Ising model on the two-layer bcc(110) film, with J₁, J₁′, J₂ and J₂′

The infinite two-layer bcc(110) film consists of the integer points (x, y, z) with z = 0 or 1 and x + y + z even, with metric R² = x² + 2y² + 2z². Each site has a spin σ = ±1, and H = Σ J σᵢσⱼ, counting each pair once, with couplings labelled by symmetry class.

class | R² | example | pairs per site
1 | 3 | (0,0,0) to (1,1,0), Δz = 0 | 2
1′ | 3 | (0,0,0) to (1,0,1), Δz = ±1 | 1
2 | 4 | (0,0,0) to (0,1,1), Δz = ±1 | 1
2′ | 4 | (0,0,0) to (2,0,0), Δz = 0 | 1

Bound the ground-state energy per site, E₀, for (J₁, J₁′, J₂, J₂′) = (−5, −3, 4, 4), (4, 2, 1, 2) and (−4, −3, 1, 3).

With spatial averages C = ⟨σᵢσⱼ⟩, the energy per site is E = 2J₁C₁ + J₁′C₁′ + J₂C₂ + J₂′C₂′. An inequality that holds in every state of a small cluster can be averaged over all the cluster's symmetry images. That makes it a linear constraint on these moments in any configuration, periodic or not. Below, a, b, c, … are the values on a cluster's sites, in order, and brackets give the classes of their pairs. Each step adds a constraint that the last optimum violates, and minimizes E again. The steps were picked from a wider search, with the final certificate known.

For (−5, −3, 4, 4), E = −10C₁ − 3C₁′ + 4C₂ + 4C₂′. Term by term, E ≥ −21 at the moments (C₁, C₁′, C₂, C₂′) = (1, 1, −1, −1).
On the triangle a (0,0,0), b (2,0,0), c (1,1,0) [ac, bc in class 1; ab in 2′], ⟨(a+b−c)²⟩ = 3 − 4C₁ + 2C₂′ ≥ 1, as the sum is odd, so L₁ = 1 − 2C₁ + C₂′ ≥ 0. It was −2 at the last optimum; now linear programming gives E ≥ −13 at (1, 1, −1, 1).
On the triangle a (0,0,0), b (1,1,0), c (1,0,1) [ab in 1; ac in 1′; bc in 2], (b+c−a)² ≥ 1 gives L₂ = 1 − C₁ − C₁′ + C₂ ≥ 0. It was −2; now E ≥ −8 at (0, 0, −1, −1).
The certificate is E + 8 = (7/2)L₁ + 3L₂ + (1 + C₂) + (1/2)(1 + C₂′), in which no term is negative. From above, a search of periodic cells suggests σ = −1 only where x + 2y ≡ 0, 1 mod 4 (8-site cell). Per cell 8 of 16, 4 of 8, 8 of 8 and 8 of 8 pairs are antiparallel, which matches the optimum, so E₀ = −8.
Relative to the ordering energy (a uniformly random configuration’s energy minus this one’s), 8, the gap went 163%, 63%, 0, and dropping one constraint reopens it to 88% (L₁) or 63% (L₂). For general couplings the multipliers are (J₁′ − 2J₁)/2 on L₁, −J₁′ on L₂, J₁′ + J₂ on (1 + C₂) and (2J₁ − J₁′ + 2J₂′)/2 on (1 + C₂′). Varying J₂′ alone, the proof holds for J₂′ ≥ 7/2. Below 7/2 the structure is beaten by σ = −1 only where z ≡ 1 mod 2 (2-site cell), with moments (1, −1, −1, 1).

For (4, 2, 1, 2), E = 8C₁ + 2C₁′ + C₂ + 2C₂′. With L₁ and L₂, E ≥ −13 at (−1, −1, −1, −1).
On the sites of L₁, (a+b+c)² ≥ 1 gives L₃ = 1 + 2C₁ + C₂′ ≥ 0. It was −2; now E ≥ −9 at (−1, −1, −1, 1).
On the sites of L₂, (a+b+c)² ≥ 1 gives L₄ = 1 + C₁ + C₁′ + C₂ ≥ 0. It was −2; now E ≥ −7 at (−1, −1, 1, 1).
The certificate is E + 7 = 2L₃ + L₄ + 3(1 + C₁) + (1 + C₁′). Take σ = −1 only where x ≡ 0 mod 2 (4-site cell). Per cell 8 of 8, 4 of 4, 0 of 4 and 0 of 4 pairs are antiparallel, which matches the optimum, so E₀ = −7.
Relative to the ordering energy, 7, the gap went 86%, 29%, 0, and dropping one constraint reopens it to 57% (L₃) or 29% (L₄). As C₂′ = 1 + L₃ − 2(1 + C₁), and C₂′ ≤ 1 always, any configuration within ε of E₀ has 1 − (2/3)ε ≤ C₂′ ≤ 1.

For (−4, −3, 1, 3), E = −8C₁ − 3C₁′ + C₂ + 3C₂′. With L₁ to L₄, E ≥ −7 at (1, 1, 1, 1).
The certificate is E + 7 = 3L₁ + L₂ + (1 − C₁) + 2(1 − C₁′). Take σ = +1 everywhere. Per cell 0 of 4, 0 of 2, 0 of 2 and 0 of 2 pairs are antiparallel, which matches the optimum, so E₀ = −7.
Relative to the ordering energy, 7, dropping one constraint reopens the gap to 86% (L₁) or 29% (L₂). For general couplings the multipliers are J₂′ on L₁, J₂ on L₂, −2J₁ − J₂ − 2J₂′ on (1 − C₁) and −J₁′ − J₂ on (1 − C₁′). Varying J₂ alone, the proof holds for 0 ≤ J₂ ≤ 2.

The searches whose results were kept took 0.6 s.